Diffusion coefficient of an exclusion process with neighbour-dependent hopping

Each site of an infinite chain is empty (0) or holds a particle (1). Strings of adjacent sites change at these rates:
0100 ⇌ 0010: 1 both ways
0101 ⇌ 0011: 4 both ways
1100 ⇌ 1010: 4 both ways
1101 ⇌ 1011: 1 both ways
In equilibrium the sites are independent, and 0, 1 have probabilities 1/2, 1/2. Particles are conserved, so there is no gap: if nothing else is conserved, hydrodynamics predicts that a wave of small wave number k relaxes at the rate Dk². Bound the Green–Kubo coefficient D.

Bounds are rounded outwards (lower ones down, upper ones up). Percentages come from the printed bounds, and the one after “at least” is rounded down.

The density is 1/2, and the particle number's variance per site is χ = 1/4. By the Varadhan–Spohn formula, Dχ is the infimum of ΣPc(d + δG)². The sum is over the forward moves, of probability P, rate c and particle displacement d, and δG is the change in any weighted count G of local patterns. G = 0 gives Dχ ≤ (1/16) + (1/16)(4) + (1/16)(4) + (1/16) = 5/8, so D ≤ 5/2.

Upper bounds. Let N count a pattern, with * for any site. Scaling one count optimally removes b²/A, where b = ΣPc·d·δG and A = ΣPc·δG². For G = N(1*11) − N(11*1), the flux Pc splits by (d, δG) as (1, −1): 9/32, (1, 0): 33/128, (1, 1): 5/64, (1, 2): 1/128. The distinct gains from a pattern of up to 4 sites that contains no 0, alone or less its mirror image:
G | b | A | D ≤
N(1*11) | −3/32 | 15/64 | 2.350
N(1*11) − N(11*1) | −3/16 | 25/64 | 2.140

Lower bounds. Take other reversible rates a, of either sign, on the same moves, such that forward minus backward rates in a window equal h(window less its last site) − h(window less its first). Then ΣPa·δG = 0 for every G, and Cauchy–Schwarz gives Dχ ≥ (ΣPad)²/Σ(Pa²/c).
With each rule padded to 4 sites, take a = 1 for 0100→0010, 1 for 0101→0011, 1 for 1100→1010, 1 for 1101→1011. Then h = [*1*], where brackets test a pattern. So Dχ ≥ (1/4)²/(5/32), and D ≥ 8/5.
With each rule padded to 6 sites, take a = 1 for 001000→000100, 2 for 001001→000101, 2 for 101000→100100, 3 for 101001→100101, 3 for 001010→000110, 2 for 001011→000111, 4 for 101010→100110, 3 for 101011→100111, 3 for 011000→010100, 4 for 011001→010101, 2 for 111000→110100, 3 for 111001→110101, 3 for 011010→010110, 2 for 011011→010111, 2 for 111010→110110, 1 for 111011→110111. Then h = [**1**] + [**1*1] + 2[**11*] − 2[**111] − [*1**1] − [*1*1*] + 2[*1*11] + 2[*11**] − 2[*111*] − [1**1*] + [1*1**] + 2[11*1*] − 2[111**]. So Dχ ≥ (5/8)²/(55/64), and D ≥ 20/11.

Optimizing over all patterns, or all such rates, within a window:
sites | independent choices of a | D ≥ | D ≤ | seconds
2 | – | – | 2.500 | <0.01
3 | – | – | 2.500 | <0.01
4 | 2 | 1.600 | 2.140 | <0.01
5 | – | – | 2.138 | 0.01
6 | 4 | 1.818 | 2.121 | 0.05
7 | – | – | 2.120 | 0.2
8 | 10 | 2.079 | 2.119 | 0.8
10 | 32 | 2.106 | – | 2

So 2.106 ≤ D ≤ 2.119, a width of 0.61% of the upper bound. The uncorrelated estimate G = 0 is too high by at least 17%. With the same rates at other densities (a on 8 sites, G on 7):
density | bound from G = 0 | D ≥ | D ≤
1/10 | 1.540 | 1.485 | 1.489
1/4 | 2.125 | 1.889 | 1.907
3/4 | 2.125 | 1.889 | 1.907
9/10 | 1.540 | 1.485 | 1.489